Quantum free energy of a double well coupled linearly to an oscillator at T = 1

With ħ and Boltzmann's constant 1, H = (p_x² + p_y²)/2 + V on the whole plane, and V = −2x² + (−x + y)² + x⁴. Bound F = −T ln Z, where Z = tr e^(−H/T).

Bounds are rounded outwards (lower ones down, upper ones up), and the gaps between them come from the printed numbers, unless stated otherwise.

Expanded, V = x⁴ − x² − 2xy + y².

Take a Gaussian state centred at 0 with covariances [1/2, 2/5; 2/5, 1] in position and [9/7, −1/7; −1/7, 8/7] in momentum. By Wick, ⟨x⁴⟩ = 3/4, ⟨x²⟩ = 1/2, ⟨xy⟩ = 2/5 and ⟨y²⟩ = 1, so ⟨H⟩ = 17/14 + 3/4 − 1/2 − 4/5 + 1 = 233/140. The covariances' product has eigenvalues (n + ½)² = 0.38210, 1.28933, and those Bose occupations give the entropy S = Σ[(n + 1)ln(n + 1) − n ln n] ≈ 1.46987. Any state has ⟨H⟩ − TS ≥ F (Gibbs–Bogoliubov), so F ≤ 0.1945.

Oscillator states |n,m⟩ of frequencies 5/3 and 4/3 have ⟨H⟩ = (27/50)n² + (58/75)n + (17/12)m + 219/200, whose lowest values are 1.095, 2.408, 2.512, 3.825, 3.928, 4.802. By Peierls's inequality their Boltzmann factors sum to at most Z, so all those with n, m ≤ 17 together give F ≤ 0.5594.

From below, V = (3/2)x² − 2xy + y² − 25/16 + P with P = (x² − 5/4)² ≥ 0. Dropping P lowers every level, and leaves a harmonic well with floor −25/16, Hessian [3, −2; −2, 2] and ω² = (5 − √17)/2, (5 + √17)/2. The floor plus Σ T ln(2 sinh(ω/2T)), about −1.56250 − 0.39406 + 0.94215, gives F ≥ −1.0145.

Golden–Thompson, tr e^(A+B) ≤ tr e^A e^B, puts F above its classical value: Z ≤ (T/2π) ∫e^(−V/T). The first factor is 0.159155, and interval arithmetic puts the integral at most 9.512, so F ≥ −0.4147.

Jensen's inequality for paths about their centroid (Feynman–Hibbs) smears V with variance 1/(12T) = 1/12 into x⁴ − (1/2)x² − 2xy + y² + 1/48. The same formula then bounds Z from below, with an integral of at least 6.4256, so F ≤ −0.0224.

Another split, picked for its gap in a larger basis, is V = 4x² − 2xy + y² − 25/4 + P with P = (x² − 5/2)². Now keep P, and let Π project on the harmonic well's states of few quanta. The levels of ΠHΠ bound F from above. Replacing P by the smaller PΠ(ΠPΠ)⁻¹ΠP (Bazley–Fox) bounds it from below, and changes only finitely many harmonic levels, so the rest sum exactly. Gaps are relative to the estimated mean energy above V's minimum, Δ ≈ 2.55.
quanta | states | F ≥ | F ≤ | gap/Δ | time
1 | 3 | −2.478 | 0.694 | 124% | <0.01 s
2 | 6 | −1.490 | 0.318 | 71% | <0.01 s
4 | 15 | −0.322 | 0.015 | 13% | <0.01 s
6 | 28 | −0.084 | −0.038 | 1.8% | <0.01 s
8 | 45 | −0.0564 | −0.0502 | 0.24% | 0.01 s
12 | 91 | −0.05317 | −0.05299 | 0.0071% | 0.03 s
16 | 153 | −0.0531099 | −0.0531036 | 0.00025% | 0.07 s
22 | 276 | −0.0531085 | −0.0531083 | 7.8×10⁻⁶% | 0.2 s
With 28 states the first levels lie in [0.7749, 0.7759], [1.24, 1.26], [2.11, 2.14], [2.66, 2.69], [3.18, 3.24], [3.59, 3.62]. With the first split, 45 states would leave an unrounded gap of 2.4% of Δ. That split's harmonic bound beats the first row's lower bound.

These are the bounds on F over a range of temperatures, with each simple method's parameters chosen anew.
T | harmonic: F ≥ | classical: F ≥ | 276 states | Gaussian: F ≤ | Peierls: F ≤ | Hibbs: F ≤
2 | −3.460 | −2.403 | [−2.190, −2.189] | −1.832 | −1.376 | −2.182
1 | −1.015 | −0.415 | [−0.054, −0.053] | 0.195 | 0.560 | −0.022
1/2 | −0.240 | −0.020 | [0.575, 0.576] | 0.746 | 1.025 | 0.696
1/4 | −0.009 | −0.151 | [0.739, 0.740] | 0.865 | 1.082 | 1.108